A moment bootstrap for the t–J model on the anisotropic triangular lattice at n = 2/5

Spin-½ electrons move on an infinite two-dimensional lattice, and the operators c are projected so that no site is doubly occupied. The bond vectors, in the lattice basis, are of two types:
  α (sides): (1,0), (0,1), with t = 1, J = 1
  β (one diagonal): (1,1), with t = 0.8, J = 0.64
Each site has six bonds.

  H = Σ_bonds [−t T_ij + J(S_i·S_j − (1/4) n_i n_j)],

with T_ij = Σ_σ (c†_iσ c_jσ + h.c.), n_i = n_i↑ + n_i↓ and S_i the spin at i. There are n = 2/5 electrons per site, and e is the ground-state energy per site. Which families of operators raise the lower bound on e most?

Bounds on e are rounded outwards (lower ones down, upper ones up), and a tiny safety margin can shift even round values. Gaps and percentages come from the rounded bounds.

For any operators O_a, the matrix ⟨O_a† O_b⟩ is positive semidefinite. The expectation values (moments) of a ground state averaged over the symmetries of H obey this. So the least energy of all symmetric moments that do, and that have the given density, is a lower bound, which a sum of squares certifies. Sites are named by position, so 10 is the site at (1,0). The equation of motion
  [c↑(11), H] = −0.8 [c↑(00) + c↑(22)] − [c↑(01) + c↑(10) + c↑(12) + c↑(21)] − 0.16 [n(00) + n(22)] c↑(11) + 0.32([S(00) + S(22)]·σ c(11))↑ + 0.4 n(11) [c↑(00) + c↑(22)] − 0.8(S(11)·σ [c(00) + c(22)])↑ − 0.25 [n(01) + n(10) + n(12) + n(21)] c↑(11) + 0.5([S(01) + S(10) + S(12) + S(21)]·σ c(11))↑ + 0.5 n(11) [c↑(01) + c↑(10) + c↑(12) + c↑(21)] − (S(11)·σ [c(01) + c(10) + c(12) + c(21)])↑
suggests which O to try, with σ the Pauli matrices.

Positive density matrices on single bonds, kept throughout, give e ≥ −2.2401. At that optimum the amplitudes g = ⟨c†_i↑ c_j↑⟩ around a site have Σg² = 6 × 0.200² ≈ 0.240, above Pauli's limit ⟨n↑⟩(1 − ⟨n↑⟩) = 0.200 × 0.800 ≈ 0.160. Operators are taken from windows: those of radius 0 to 4, counted in bonds, around the site 00 hold 1, 7, 19, 37 and 61 sites. Taking as O every c_i and c†_i in the largest window gives −1.7941. That optimum has Σg² = 4 × 0.125² + 2 × 0.123² ≈ 0.093. The site is empty, spin up or spin down with probabilities 0.600, 0.200 and 0.200, and Cauchy–Schwarz limits Σg² to 0.600 × 0.200 ≈ 0.120. With windows of radius 0, 1, 2, 3 and 4 this bound is −2.2401, −1.8934, −1.8261, −1.8026 and −1.7941.

Upper bounds come from trial states. Uncorrelated sites, filled at random, have energy −0.1056. A Fermi sea with one fixed spin direction on each site (a net spin of 0.20 per site) gives e ≤ −0.9670. Separate strips holding 5/6 of the bonds, in matrix-product states of bond dimension 120, give e ≤ −1.2215. A gap is the distance from a lower bound to −1.2215, relative to the energy −0.1056 + 1.2215 = 1.1159 gained over the uncorrelated sites.

Each round now tries every remaining family and keeps the best. One-site operators fill the window of radius 2, and the others that of radius 1, which has 12 bonds. Here a pair i, j is a bond; a triple i, j, k is any three connected sites; l is two bonds from i; ñ_i = n_i − 2/3. Adjoints and all spin components are included. The 5-site ρ is the density matrix of the sites 00 01 02 11 12. A ground state also has ⟨[H, O]⟩ = 0, which is tried for number-conserving O of low degree whose equation needs no new moments. Each entry is the rise of the rounded lower bound, in percent of the distance 0.5726 from −1.7941 to the upper bound, and 0 stands for anything under 0.05.
family | new moments at first | round 1 | round 2 | round 3 | round 4
{n_i, S_i, c†_i c_j} | 123 | 25.2 | 2.9 | 0.4 | 0.3
c_i c_j | 32 | 0 | 0 | 0 | 0
ñ_i c_j | 159 | 11.9 | 4.5 | 1.3 | 1.4
S_i c_j | 195 | 56.5 | kept | kept | kept
S_i S_j | 36 | 0 | 0 | 0 | 0
ñ_i ñ_j | 18 | 0 | 0 | 0 | 0
c_i c_j c_k | 384 | 0 | 0 | 0 | 0.1
S_i c_l | 240 | 0.1 | 2.8 | 2.1 | kept
5-site ρ | 488 | 47.4 | 4.8 | kept | kept
⟨[H, O]⟩ = 0 | 0 | no equations | no equations | no equations | no equations
Once S_i c_j is in, the gain from S_i c_l grows from 0.1% to 2.8%. Most of what 5-site ρ offered in round 1 is also supplied by S_i c_j. Most of what {n_i, S_i, c†_i c_j} offered in round 1 is also supplied by S_i c_j.

In the ladder each row adds to those above it. The last columns are some uncertified means at one optimum. Sums and limits use their unrounded values.
added | moments | largest matrix | seconds for this solve alone | lower bound | gap | T_ij on α | S_i·S_j on α | n_i n_j on α | T_ij on β | S_i·S_j on β | Σg² | its Cauchy–Schwarz limit
bonds only | 7 | 2 | <0.1 | −2.2401 | 91% | 0.800 | 0.000 | 0.000 | 0.800 | 0.000 | 0.240 | 0.120
c_i | 65 | 61 | 0.2 | −1.7941 | 51% | 0.501 | −0.112 | 0.149 | 0.493 | −0.115 | 0.093 | 0.120
S_i c_j | 260 | 85 | 0.6 | −1.4704 | 22% | 0.435 | −0.061 | 0.170 | 0.417 | −0.046 | 0.069 | 0.120
5-site ρ | 686 | 85 | 1 | −1.4430 | 20% | 0.443 | −0.053 | 0.125 | 0.422 | −0.047 | 0.071 | 0.120
S_i c_l | 894 | 103 | 2 | −1.4308 | 19% | 0.440 | −0.048 | 0.134 | 0.420 | −0.042 | 0.071 | 0.120
ñ_i c_j | 1047 | 127 | 3 | −1.4229 | 18% | 0.442 | −0.050 | 0.123 | 0.417 | −0.039 | 0.070 | 0.120
all the others at once | 1312 | 127 | 5 | −1.4226 | 18% | 0.442 | −0.049 | 0.123 | 0.417 | −0.039 | 0.070 | 0.120

From the bound −1.4229 after round 4, leaving out c_i costs 0.1991; S_i c_j costs 0.0610; S_i c_l costs 0.0128; ñ_i c_j costs 0.0079; 5-site ρ costs 0.0027.

The gap 0.2011 of the best bound splits among the terms of H by the difference of their uncertified means:
term | coefficient per site | mean in the bound | in the best trial state | part of the gap
T_ij on α bonds | −2 | 0.4416 | 0.3880 | 0.107
S_i·S_j on α bonds | 2 | −0.0492 | −0.0391 | 0.020
n_i n_j on α bonds | −0.5 | 0.1232 | 0.1322 | −0.005
T_ij on β bonds | −0.8 | 0.4171 | 0.3239 | 0.075
S_i·S_j on β bonds | 0.64 | −0.0392 | −0.0317 | 0.005
n_i n_j on β bonds | −0.16 | 0.1293 | 0.1369 | −0.001

Result: −1.4226 ≤ e ≤ −1.2215, a gap of 18%. The best mean-field energy found, −0.9670, is too high by 0.2545 to 0.4556.